Weighted cluster bounds for the Emery model on the CuO₂ plane

Spin-½ holes move on an infinite two-dimensional lattice with sites A, B and C in each cell. A is copper, and the rest oxygen. Each cell's bonds, with the far end's cell offset in brackets, are A–B, A–C, B–A(1,0), C–A(0,1). Coordination numbers are 4 for A, and 2 for B and C.

  H = Σ_bonds [−t T_ij + V n_i n_j] + Σ_sites [U d_i + ε n_i],

with T_ij = Σ_σ (c†_iσ c_jσ + h.c.), n_i = n_i↑ + n_i↓ and d_i = n_i↑ n_i↓. Here t = 1 and V = 1; U = 10, ε = 0 on A; U = 3, ε = 2 on B and C. There are n = 1/3 holes per site, or 1 per cell, and e is the ground-state energy per site. How well do clusters of 2 to 8 sites bound e from below?

Bounds are rounded outwards (lower ones down, upper ones up), and levels are rounded down unless marked “about”. Unless stated otherwise, gaps and percentages come from the printed numbers.

Single bonds. Sharing each site's terms equally among its bonds writes H − μ Σ n_i, with μ = −2, as a sum of two-site operators h.
  4 per cell (1 = A, 2 = B): h = −T_12 + n_1 n_2 + 2.5 d_1 + 1.5 d_2 + 0.5 n_1 + 2 n_2. Its covalent and two ionic singlets form [[3.5, −√2, −√2], [−√2, 3.5, 0], [−√2, 0, 5.5]]. With N = 0 to 4 holes the lowest levels are 0, 0, 1.7907, 7.75 − 0.25√17 ≥ 6.7192 and 13.
A cell has ⟨Σ n_i⟩ = 1, so e ≥ [4 × (0) − 2]/3 ≥ −0.6667.

Upper bounds come from trial states. Uncorrelated sites, filled at random so as to minimize just the on-site terms, have energy 0. A Hartree–Fock state in a doubled cell (local spins up to 0.38, hardly any net spin) gives e ≤ −0.3511. Separate strips holding 15/16 of the bonds, in matrix-product states of bond dimension 50, give e ≤ −0.3291. A gap is the distance from a lower bound to −0.3511, relative to the energy 0.3511 gained over the uncorrelated sites.

Anderson's clusters. Averaging a ground state over the lattice's symmetries keeps its energy and gives equivalent terms equal means. The equivalent sites are B ~ C. So if a cluster operator h has the same total coefficient, for each type of term, as one cell of H − μ Σ n_i, then 3e − μ = ⟨h⟩, which is at least the lowest level λ of h over all sectors of particle number and Sᶻ. Each bound has its own best μ, and a cluster's means refer to a mixture of the lowest states of h with the right density. The table gives the lower bound on e when each total is shared equally, and when the shares are optimized. Sites are named by position, so B10 is site B of cell (1,0).
row | sites | shape | bonds | largest sector | equal weights | optimized | gap | seconds
(a) | A00 B00 C00 | path | 2 | 9 | −0.6667 | −0.6667 | 90% | <0.1
(b) | A00 B00 A10 | path | 2 | 9 | −0.4946 | −0.4946 | 41% | <0.1
(c) | B01 C10 A11 B11 | star | 3 | 36 | −0.5335 | −0.5335 | 52% | <0.1
(d) | A00 B00 C00 A01 | path | 3 | 36 | −0.5284 | −0.4814 | 37% | 0.1
(e) | B01 C10 A11 B11 C11 | star | 4 | 100 | −0.4663 | −0.4663 | 33% | <0.1
(f) | A01 B01 C10 A11 B11 C11 | tree | 5 | 400 | −0.5298 | −0.4566 | 30% | 0.4
(g) | B00 B01 A10 B10 C10 A11 B11 | tree | 6 | 1225 | −0.5052 | −0.4543 | 29% | 0.9
(h) | A01 B01 A10 C10 A11 B11 C11 | tree | 6 | 1225 | −0.4825 | −0.4164 | 19% | 1
(i) | A00 B00 C00 A01 B01 A10 C10 A11 | 8-ring | 8 | 4900 | −0.4136 | −0.4136 | 18% | 2
(j) | A01 B01 A10 C10 A11 B11 C11 A12 | tree | 7 | 4900 | −0.4478 | −0.3965 | 13% | 9
With equal weights (c), (d), (f), (g) and (h) each lose to some smaller cluster. At equal size, optimized (j) beats (i) despite having fewer bonds.

Number the sites as listed, from 1. Row (d) has bonds 12 13 34. Its optimized weights, at μ = −0.34, round to
  h = −0.38 T_12 − 1.87 T_13 − 1.75 T_34 + 5.85 d_1 + 4.15 d_4 − 0.22 d_2 + 6.22 d_3 + 0.36 n_1 n_2 + 1.91 n_1 n_3 + 1.73 n_3 n_4 + 0.4 n_2 + 4.28 n_3 + 0.14 n_1 + 0.2 n_4.
With 0, 1, 2, … holes the lowest levels are about 0.00, −1.106, −1.103, −0.61, 0.26, 4.06, 10.28, 23.53, 42.04. The proved minimum gives e ≥ [−1.1059 − 0.34]/3 ≥ −0.4820. A separate certificate, not shown, has less rounded coefficients, and its own minimum over all particle numbers gives −0.4814.

Row (f) has bonds 12 24 34 45 46. Its optimized weights, at μ = 0.53, round to
  h = −1.65 T_12 − 0.63 T_24 − 1.72(T_34 + T_45 + T_46)/3 + 1.88 d_1 + 8.12 d_4 + 3.42 d_2 + 2.58(d_3 + d_5 + d_6)/3 − 1.98 n_1 n_2 + 2.97 n_2 n_4 + 3.01(n_3 n_4 + n_4 n_5 + n_4 n_6)/3 + 2.89 n_2 + 0.05(n_3 + n_5 + n_6)/3 + 0.74 n_1 − 1.27 n_4.
The levels are about 0.00, −1.892, −1.900, −1.64, −1.23, −0.86, −0.10, 0.90, 1.86, 3.95, 6.95, 17.91, 36.82. The proved minimum gives e ≥ [−1.8998 + 0.53]/3 = −0.4566.

Row (h) has bonds 12 25 34 45 56 57. In its certificate, at μ = 0.45, h is the sum over rows of the coefficient times the average of the operators.
operators | equal share | mean at equal shares (uncertified) | optimized coefficient, rounded
T_ij, total −4:
  T_12, T_34 | 1/3 | 0.69 | −1.46
  T_25, T_45 | 1/3 | 0.58 | −2.16
  T_56, T_57 | 1/3 | 0.52 | −0.38
d_i on A, total 10:
  d_1, d_3 | 2/3 | 0.002 | 2.05
  d_5 | 1/3 | 0.02 | 7.95
d_i on B and C, total 6:
  d_2, d_4 | 1/2 | 0.01 | 5.13
  d_6, d_7 | 1/2 | 0.0004 | 0.87
n_i n_j, total 4:
  n_1 n_2, n_3 n_4 | 1/3 | 0.04 | 0.45
  n_2 n_5, n_4 n_5 | 1/3 | 0.09 | 1.48
  n_5 n_6, n_5 n_7 | 1/3 | 0.01 | 2.07
n_i on B and C, total 3.1:
  n_2, n_4 | 1/2 | 0.22 | 4.16
  n_6, n_7 | 1/2 | 0.10 | −1.06
n_i on A, total −0.45:
  n_1, n_3 | 2/3 | 0.68 | 0.24
  n_5 | 1/3 | 0.68 | −0.69
The levels are about 0.00, −1.49, −1.698, −1.700, −1.698, −1.661, −1.656, −1.08, −0.35, 1.80, 4.68, 8.95, 14.39, 22.64, 37.30. The proved minimum gives e ≥ [−1.6997 + 0.45]/3 ≥ −0.4166. A separate certificate with less rounded coefficients gives −0.4164. Equal weights let ⟨T_12⟩ exceed ⟨T_56⟩ by 0.17, and the optimum brings both to about 0.54.

Reweighting (h) gains 0.0661, or 50% of its gap at equal weights. By the unrounded bounds of separate runs, reweighting only n_i n_j gives 48% of that gain, only n_i gives 25%, only d_i gives 25% and only T_ij gives 15%. Reweighting all but n_i n_j gives 97%, all but n_i gives 79%, all but d_i gives 82% and all but T_ij gives 86%.

The gap 0.0653 of (h) splits among the terms of H by the difference of their uncertified means:
term | coefficient per site | mean in the bound | in the best trial state | part of the gap
T_ij | −4/3 | 0.54248 | 0.43386 | 0.1448
d_i on A | 10/3 | 0.00677 | 0.00250 | −0.0142
d_i on B and C | 2 | 0.00378 | 0.00330 | −0.0010
n_i n_j | 4/3 | 0.04971 | 0.04445 | −0.0070
n_i on B and C | 4/3 | 0.15789 | 0.11483 | −0.0574
These approximate parts add up to 0.0652.

Result: −0.3965 ≤ e ≤ −0.3511, a gap of 13%. The lower bound comes from row (j), by a separate certificate that is not shown.